Casimir bounds for Mn₁₆ as a ring of 16 with third-neighbour bonds

All 16 sites are Mn³⁺ (s = 2). H = Σ J Sᵢ·Sⱼ over 32 bonds (model values, cm⁻¹):
J = 10 on 1–2, 1–16, 2–3, 3–4, 4–5, 5–6, 6–7, 7–8, 8–9, 9–10, 10–11, 11–12, 12–13, 13–14, 14–15, 15–16
J = −8 on 1–4, 1–14, 2–5, 2–15, 3–6, 3–16, 4–7, 5–8, 6–9, 7–10, 8–11, 9–12, 10–13, 11–14, 12–15, 13–16
Bound E₀, the lowest of its 1.5×10¹¹ energies, by splitting H into solvable pieces.

Bounds are rounded outwards (lower ones down, upper ones up). Gaps, the slack and its shares come from the printed numbers.

If H is a sum of pieces, E₀ is at least the sum of their lowest eigenvalues. S(A) sums the spins on the sites A, so S(A)² = Σ s(s+1) + 2Σ Sᵢ·Sⱼ. Two such spins of sizes a and b, coupled to c (written a ⊗ b → c), have S(A)·S(B) = [c(c+1) − a(a+1) − b(b+1)]/2. Images are under the 32 symmetries generated by (2 16)(3 15)(4 14)(5 13)(6 12)(7 11)(8 10) and (1 2 3 4 5 6 7 8 9 10 11 12 13 14 15 16).

Minimizing each bond, E₀ ≥ −16×10×2×(2 + 1) − 16×8×2×2 = −1472. That would need S₁·S(2,16) = −2×6 = −12, below its minimum −10.

A star is a site with some of its neighbours. A linear program shares the couplings among stars:
  5 S₁·S(2,16) ≥ −5×2×(4 + 1) = −50 [16 images]
  −8 S₁·S₄ ≥ −8×2×2 = −32 [16 images]
Pairs in several pieces get their full J: 2×5 = 10 on 1–2 (and pairs equivalent by symmetry). So E₀ ≥ −16×50 − 16×32 = −1312. Bicliques such as S(1,3)·S(2,4,16) gain nothing.

S(A)², S(B)² and S(A)·S(B) commute, so mixed pieces are solvable too, bonded or not:
  −0.5 S(1,2,3)·S(6,7,8) + 0.225 S(1,2,3)² + 0.225 S(6,7,8)² is least at 0 ⊗ 0 → 0: −0.5×0 + 0.225×0 + 0.225×0 = 0 [16 images]
  −0.25 S(1,6)·S(3,4,9,14) + 0.125 S(1,6)² + 0.075 S(3,4,9,14)² is least at 4 ⊗ 6 → 10: −0.25×24 + 0.125×20 + 0.075×42 = −0.35 [16 images]
  −1.7 S₁·S(3,4,14,15) + 0.5 S(3,4,14,15)² is least at 2 ⊗ 3 → 5: −1.7×6 + 0.5×12 = −4.2 [16 images]
  −0.6 S₁·S(4,6,7,14) + 0.125 S(4,6,7,14)² is least at 2 ⊗ 4 → 6: −0.6×8 + 0.125×20 = −2.3 [32 images]
  1.25 S(1,2)·S(3,16) + 1.525 S(1,2)² + 0.15 S(3,16)² is least at 2 ⊗ 4 → 2: 1.25×(−10) + 1.525×6 + 0.15×20 = −0.35 [16 images]
  −0.75 S₁·S(4,14) + 0.2 S(4,14)² is least at 2 ⊗ 3 → 5: −0.75×6 + 0.2×12 = −2.1 [16 images]
Pairs in several pieces get their full J: 3.05 + 2×1.25 + 2×1 + 4×0.45 + 2×0.25 + 0.15 = 10 on 1–2; 2×1.25 + 2×0.45 + 2×0.25 − 2×0.25 − 2×1.7 = 0 on 1–3; 0.3 + 2×0.25 − 4×0.25 − 0.5 − 4×0.6 − 2×0.75 − 2×1.7 = −8 on 1–4; 1 − 2×0.5 = 0 on 1–5; 2×1 + 0.25 + 3×0.15 − 3×0.5 − 2×0.6 = 0 on 1–6; 1 + 0.4 + 2×0.25 + 2×0.15 − 2×0.5 − 2×0.6 = 0 on 1–7; 2×0.25 − 0.5 = 0 on 1–8; 4×0.25 − 4×0.25 = 0 on 1–9 (and pairs equivalent by symmetry). Subtract the squares' s(s+1) terms, 138.4×6 = 830.4. So E₀ ≥ −16×0.35 − 16×4.2 − 32×2.3 − 16×0.35 − 16×2.1 − 830.4 = −1016.

Any state's mean energy bounds E₀ from above. A collinear state with 2, 4, 6, 9, 12, 15 down frustrates 1–4, 1–16, 2–5, 3–6, 4–7, 7–8, 10–11, 13–14 and gives −12×40 − 12×32 + 4×32 + 4×40 = −576. In a coupled state Sᵢ acts as gᵢS(A) (projection theorem), with g = 1 at first. Joining A to B adds the energy K times the product S(A)·S(B), where K = Σ J gᵢgⱼ over the bonds between them:
  Align S(2,16) to 4: g = 1/2.
  Align S(3,6,9,12,15) to 10: g = 1/5, inner bonds −4×8×4 = −128.
  Align S(4,7,10,13) to 8: g = 1/4, inner bonds −3×8×4 = −96.
  Align S(5,8,11,14) to 8: g = 1/4, inner bonds −3×8×4 = −96.
  S₁ with S(2,16), 2 ⊗ 4 → 2: product (6 − 6 − 20)/2 = −10, K = 2×10×(1/2) = 10, energy −100; g scales by (6 − 10)/6 = −2/3 and 5/3.
  S(4,7,10,13) with S(5,8,11,14), 8 ⊗ 8 → 8: product (72 − 72 − 72)/2 = −36, K = 4×10×(1/4)×(1/4) = 2.5, energy −90; g scales by 1/2 and 1/2.
  S(1,2,16) with S(4,5,7,8,10,11,13,14), 2 ⊗ 8 → 10: product (110 − 6 − 72)/2 = 16, K = −2×8×(−2/3)×(1/8) − 2×8×(1/8)×(5/6) = −1/3, energy −16/3; g scales by (6 + 16)/110 = 1/5 and 4/5.
  S(1,2,4,5,7,8,10,11,13,14,16) with S(3,6,9,12,15), 10 ⊗ 10 → 0: product (0 − 110 − 110)/2 = −110, K = 2×10×(1/6)×(1/5) − 2×8×(1/6)×(1/5) + 8×10×(1/10)×(1/5) = 26/15, energy −572/3.
So E₀ ≤ −128 − 2×96 − 100 − 90 − 16/3 − 572/3 = −706, with S = 0.

method | certified E₀ | relative gap to −895.87
32 bonds | ≥ −1472.00 | 64%
+ 176 stars | ≥ −1312.00 | 46%
+ 48 bicliques | ≥ −1312.00 | 46%
112 pieces as above | ≥ −1016.00 | 13%
best mixed pieces found on pairs, ≤ 6 connected sites, stars or bicliques (0.2 s) | ≥ −1011.36 | 13%
SDP, ⟨O†O⟩ ≥ 0 for O linear in the spins (8 moments, <0.1 s) | ≥ −1221.89 | 36%
SDP, O quadratic (284 moments, 0.6 s) | ≥ −920.48 | 2.7%
collinear | ≤ −576.00 | 36%
coupled | ≤ −706.00 | 21%
matrix-product state (80 multiplets kept, S = 0, 6 s) | ≤ −895.87 | 0

Uncertified ⟨Sᵢ·Sⱼ⟩, averaged over images, in the matrix-product state (coupled state in brackets): −3.43 (−2.75) on 1–2, 2.71 (2.08) on 1–4. The last split's slack, −895.87 + 1016 = 120.13, divides among its pieces by how far their means in that state (from unrounded correlations) exceed their minima:
piece | mean | minimum | share with images
1.25 S(1,2)·S(3,16) + 1.525 S(1,2)² + 0.15 S(3,16)² | 1.64 | −0.35 | 27%
−0.5 S(1,2,3)·S(6,7,8) + 0.225 S(1,2,3)² + 0.225 S(6,7,8)² | 1.87 | 0 | 25%
−1.7 S₁·S(3,4,14,15) + 0.5 S(3,4,14,15)² | −2.58 | −4.2 | 22%
−0.6 S₁·S(4,6,7,14) + 0.125 S(4,6,7,14)² | −1.75 | −2.3 | 15%
−0.25 S(1,6)·S(3,4,9,14) + 0.125 S(1,6)² + 0.075 S(3,4,9,14)² | 0.13 | −0.35 | 6%
−0.75 S₁·S(4,14) + 0.2 S(4,14)² | −1.66 | −2.1 | 6%
Rounding makes the shares total 101%.